A sum of squares for two coupled anharmonic coordinates

(a) A particle in two dimensions has H = −∇² + V with V = 9x⁴ + y⁴/2 + 4xy (ħ²/2m = 1). E₀ is its lowest energy. Enclose E₀ between a sum of squares and a Gaussian.
(b) As in (a), with V = 9x⁴ + y⁴ + 4xy.

Bounds are rounded outwards (lower ones down, upper ones up). Gaps and percentages come from the rounded numbers as printed.

(a) For any real vector field W, H = ΣAᵢ†Aᵢ + U with Aᵢ = ∂ᵢ + Wᵢ and U = V + div W − |W|². So E₀ ≥ min U.

W = (x/2, y/2) has div W = 1 and |W|² = x²/4 + y²/4, so
  U = 9x⁴ + y⁴/2 − x²/4 + 4xy − y²/4 + 1
    = 9(x² − y²/9 − 1/8)² + (7/18)(y² − 9/7)² + 2(xy + 1/2)² + 2(x + y/2)² − 127/448
and E₀ ≥ −127/448 > −0.29.

W = (7x/3 + 2y/3, 2x/3 + 2y/3) has div W = 3 and |W|² = 53x²/9 + 4xy + 8y²/9, so
  U = 9x⁴ + y⁴/2 − 53x²/9 − 8y²/9 + 3
    = 9(x² − 53/162)² + (1/2)(y² − 8/9)² + 4787/2916
and E₀ ≥ 4787/2916 > 1.64.

Upper bound. Let ψ² be Gaussian with covariance C = [[α, κ], [κ, β]] and mean 0, so that its kinetic energy is tr C⁻¹/4. Here ⟨V⟩ = 27α² + 3β²/2 + 4κ. With α = 1/6, β = 1/2 and κ = −1/12, E₀ ≤ (18/11 + 6/11) + (3/4 + 3/8 − 1/3) = 785/264 < 2.98.

So 1.64 ≤ E₀ ≤ 2.98, a gap of 35% of the zero-point energy (3.82). Numerically (uncertified) E₀ ≈ 2.874. On the same scale the lower bounds −0.29 and 1.64 miss it by 83% and 32%, and the upper by 2.8%.

(b) W = (x, y) has div W = 2 and |W|² = x² + y², so
  U = 9x⁴ + y⁴ − x² + 4xy − y² + 2
    = 9(x² − 5/18)² + (y² − 1)² + 4(x + y/2)² + 11/36
and E₀ ≥ 11/36 > 0.30.

W = (2x + 2y/3, 2x/3 + y) has div W = 3 and |W|² = 40x²/9 + 4xy + 13y²/9, so
  U = 9x⁴ + y⁴ − 40x²/9 − 13y²/9 + 3
    = 9(x² − 20/81)² + (y² − 13/18)² + 5627/2916
and E₀ ≥ 5627/2916 > 1.92.

Upper bound. Here ⟨V⟩ = 27α² + 3β² + 4κ. With α = 1/6, β = 1/3 and κ = −1/30, E₀ ≤ (75/49 + 75/98) + (3/4 + 1/3 − 2/15) = 3181/980 < 3.25.

So 1.92 ≤ E₀ ≤ 3.25, a gap of 35% of the zero-point energy (3.81). Numerically (uncertified) E₀ ≈ 3.141. On the same scale the lower bounds 0.30 and 1.92 miss it by 75% and 32%, and the upper by 2.9%.